Handy–Bessis bounds for the potential −3x on −1 < x < 1

A particle is held in −1 < x < 1 by hard walls, where ψ = 0. It has H = ½p² + V, with V = −3x and ħ = m = 1. Bound the lowest level, E₀.

Bounds, including derived ones, are rounded outwards (lower ones down, upper ones up). Widths and widening factors come from the printed numbers.

The lowest state has no node, so μₜ = ∫xᵗψ dx are the moments of a positive measure. For a test function h, (H − E)h = R with
  R = −0.5h″ + (−3x − E)h.
At E = E₀, ∫Rψ dx = −σ₋h(−1) − σ₊h(1), where σ₋ = 0.5|ψ′| at x = −1 and σ₊ = 0.5|ψ′| at x = 1. Taking h = xᵗ gives
  −3μₜ₊₁ − Eμₜ − 0.5t(t − 1)μₜ₋₂ + σ₋·(−1)ᵗ + σ₊ = 0
With μ₀ = 1, in terms of E, μ₁ and μ₂,
  σ₊ = 0.5E + 1.5μ₁ + 0.5Eμ₁ + 1.5μ₂
  σ₋ = 0.5E + 1.5μ₁ − 0.5Eμ₁ − 1.5μ₂
  μ₃ = (−1 + E + 3μ₁ − Eμ₂)/3
  μ₄ = (E − E² − 9μ₁ + 9μ₂ + E²μ₂)/9

Their Hankel matrix must be positive, also when weighted by 1 − x². For instance,
  μ₂μ₄ − μ₃² = (−1 + 2E − E² + 6μ₁ − 6Eμ₁ − Eμ₂ + E²μ₂ − 9μ₁² − 9μ₁μ₂ + 6Eμ₁μ₂ + 9μ₂²)/9 ≥ 0
Where that fails, some h has R > 0 and is not negative at a wall, which the integral above forbids at E₀. At E = 0,
  h = −x³ − 3x² + x + 3.2
  h″ = −6x − 6
  R = 3x⁴ + 9x³ − 3x² − 6.6x + 3
R is positive for −1 < x < 1, with minimum 0.23 at x ≈ 0.542. As h > 0 too, the local energy E + R/h exceeds E, and E₀ > 0 (Barta).
At E = 0.88,
  h = −x⁷ + 100x⁶ + 250x⁵ − 160x⁴ − 820x³ − 595x² + 570x + 657
  h″ = −42x⁵ + 3000x⁴ + 5000x³ − 1920x² − 4920x − 1190
  R = 3x⁸ − 299.12x⁷ − 838x⁶ + 281x⁵ + 1100.8x⁴ + 6.6x³ − 226.4x² − 12.6x + 16.84
R is positive for −1 < x < 1, with minimum 1.2 at x ≈ 0.338. Also h > 0, so E₀ > 0.88.
At E = 1.3,
  h = −x⁵ − 0.6x⁴ + 3.3x³ + 3x² − 2.3x − 2.35
  h″ = −20x³ − 7.2x² + 19.8x + 6
  R = 3x⁶ + 3.1x⁵ − 9.12x⁴ − 3.29x³ + 6.6x² + 0.14x + 0.055
R is positive for −1 < x < 1, with minimum 0.054 at x ≈ −0.0105. Here h(−1) = 0.05 and h(1) = 0.05, and h changes sign at x ≈ −0.952 and 0.992. Kept only where h < 0, so that hR < 0, the test function is a trial state of energy below E, so E₀ < 1.3.
At E = 0.96,
  h = x⁷ − 100x⁶ − 200x⁵ + 123x⁴ + 630x³ + 476x² − 432x − 497.8
  h″ = 42x⁵ − 3000x⁴ − 4000x³ + 1476x² + 3780x + 952
  R = −3x⁸ + 299.04x⁷ + 696x⁶ − 198x⁵ − 508.08x⁴ − 32.8x³ + 101.04x² + 18.12x + 1.888
R is positive for −1 < x < 1, with minimum 0.67 at x ≈ 0.640. Here h(−1) = 2.2 and h(1) = 0.2, and h changes sign just inside the walls, so E₀ < 0.96.
The table has the best bounds found as more moments are used, each with an exactly checked h. Diagonalization guides the search for E. The interval's width is relative to the first excitation energy, E₁ − E₀ ≈ 4.09.

moments up to | matrix size | E₀ | width | seconds
x² | 2 | ≥ −3.1 | — | 0.02
x⁴ | 3 | ≥ 0.3 | — | 0.03
x⁶ | 4 | [0.81, 1.21] | 0.098 | 0.03
x⁸ | 5 | [0.898, 0.949] | 0.012 | 0.03
x¹⁰ | 6 | [0.93059, 0.9317] | 2.7×10⁻⁴ | 0.05
x¹² | 7 | [0.930938, 0.931011] | 1.8×10⁻⁵ | 0.06
x¹⁴ | 8 | [0.9309642, 0.9309685] | 1.1×10⁻⁶ | 0.05
x¹⁶ | 9 | [0.93096674, 0.93096680] | 1.5×10⁻⁸ | 0.06

With moments up to x⁶: leaving out the matrix weighted by 1 − x² widens the interval to [0.44, 1.8], by a factor of 3.4.

E₀ is concave in the coefficient of x in V, with slope ⟨x⟩. The same method gives E₀ ≥ 0.8491263 at −3.4 and E₀ ≥ 1.0040169 at −2.6. The chords to E₀ ≤ 0.93096680 at −3 put ⟨x⟩ in [0.182, 0.205], and diagonalization gives 0.194.

Let E* be the lowest level for V = −1.5x. With test functions h,
  R = −0.5h″ + (−1.5x − E)h
  −1.5μₜ₊₁ − Eμₜ − 0.5t(t − 1)μₜ₋₂ + σ₋·(−1)ᵗ + σ₊ = 0
  σ₊ = 0.5E + 0.75μ₁ + 0.5Eμ₁ + 0.75μ₂
  σ₋ = 0.5E + 0.75μ₁ − 0.5Eμ₁ − 0.75μ₂
  μ₃ = (−2 + 2E + 3μ₁ − 2Eμ₂)/3
At E = 1.12,
  h = x⁵ + 0.7x⁴ − 3x³ − 5.3x² + 2x + 4.61
  h″ = 20x³ + 8.4x² − 18x − 10.6
  R = −1.5x⁶ − 2.17x⁵ + 3.716x⁴ + 1.31x³ − 1.264x² − 0.155x + 0.1368
R is positive for −1 < x < 1, with minimum 0.0093 at x ≈ −0.476. Also h > 0, so E* > 1.12.
At E = 1.23,
  h = −x⁵ − x⁴ + 3.2x³ + 5.5x² − 2.2x − 4.49
  h″ = −20x³ − 12x² + 19.2x + 11
  R = 1.5x⁶ + 2.73x⁵ − 3.57x⁴ − 2.186x³ + 2.535x² − 0.159x + 0.0227
R is positive for −1 < x < 1, with minimum 0.020 at x ≈ 0.0329. Here h(−1) = 0.01 and h(1) = 0.01, and h changes sign just inside the walls, so E* < 1.23.
Moments up to x¹⁶ put E* in [1.15559364, 1.15559366], and E* − E₀ in [0.22462684, 0.22462692].